Bose–Bose mixture on the hyperkagome lattice at filling 1/2 + 1/2

Each site of the infinite hyperkagome lattice (corner-sharing triangles in three dimensions) holds any number of bosons a and b, with n = n_a + n_b. A site has 4 neighbours.
H = −Σ_⟨ij⟩ K_ij + Σ u_i, with K_ij = a_i†a_j + b_i†b_j + h.c. and u = 4n_a(n_a − 1) + 8n_b(n_b − 1) + 4n_a n_b.
Bound e, the lowest energy per site at mean density ⟨n_a⟩ = 1/2 and ⟨n_b⟩ = 1/2.

Bounds and percentage ranges are rounded outwards (lower ends down, upper ends up). Gaps and other percentages come from the printed numbers.

Anderson's bound writes H as a sum of overlapping cluster Hamiltonians h, each at least its lowest level. Single bonds need no chemical potential here. Each h conserves N = Σ n, so small N can be diagonalized (levels at or near the minimum are rounded down, to certified floors). For the tail of large N, h is bounded by a sum of one-site floors, since ±K_ij ≤ n_i + n_j, and minimizing over the composition gives u ≥ (7/2)n² − 4n_a − 8n_b. Of the coefficients of n_a and n_b, the lower is used for n.
A bond has h = −K₁₂ + ¼(u₁ + u₂). On |a, b⟩, |ab, 0⟩ (symmetrized) it is [0, −2; −2, 1]. For N = 0…6 the lowest levels, with their (N_a, N_b), are 0, −1 (1, 0), −1.5616 (1, 1), −1.29 (2, 1), −0.086 (2, 2), 1.679 (3, 2), 4.397 (4, 2). For whole n the floor is 0.875n² − 3n ≥ 3n − 10.125 on each end, so h ≥ 3N − 20.25, which is at least 0.75 from N = 7 on. So e ≥ 2 × (−1.5616) ≥ −3.124.

Trial states bound e from above. The best Gutzwiller product of one-site states that was found has probabilities P(0), P(1), … ≈ 0.222, 0.570, 0.193, 0.014, 0.001, <0.001, … with |⟨a⟩| = 0.65 and |⟨b⟩| = 0.60. From its unrounded amplitudes, on-site energy 1.306 and hopping −3.154 give e ≤ −1.848. Products of clusters of 2 sites, holding 1/4 of the bonds, give −1.875. Those of 3 sites, holding 1/2 of the bonds, give −1.915.

In the table, a cluster's bonds first have equal weights within a class, each with its share of its ends. Then each u, n_a, n_b and bond gets its own weight. The chemical potential is optimized for every entry. Sectors up to the listed N are certified one by one, on symmetric states, which hold the lowest level by Perron–Frobenius. Gaps from the reweighted bounds to −1.915 are relative to T = 3.18, the size of the hopping energy in the cluster product.
clusters | sites | N ≤ | states in the largest sector | e ≥ (equal) | e ≥ (reweighted) | gap | seconds
bonds | 2 | 18 | 50 | −3.124 | −3.124 | 38% | 0.8
pairs of adjacent bonds | 3 | 11 | 300 | −2.553 | −2.543 | 20% | 2
triangles | 3 | 11 | 104 | −2.518 | −2.518 | 19% | 0.4

At the optimum the 3-site cluster has N = 3, and P(n) ≈ 0.193, 0.619, 0.182, 0.006, <0.001, …, against 0.219, 0.575, 0.193, 0.013, <0.001, … in the cluster product. Thus −2.518 ≤ e ≤ −1.915, and the Gutzwiller bound is too high by 2.1% to 22% of T.

With the hopping scaled by s, using reweighted triangles:
s | e ≥ | Gutzwiller e ≤
1/4 | −0.235 | −0.007
1/2 | −0.860 | −0.431
3/4 | −1.653 | −1.091
5/4 | −3.419 | −2.660
3/2 | −4.344 | −3.511
2 | −6.237 | −5.288
As e is concave in s, the true hopping energy at s = 1 is at least (−6.237 + 1.915)/1 = −4.322 and at most (−1.915 + 0.235)/0.75 = −2.24.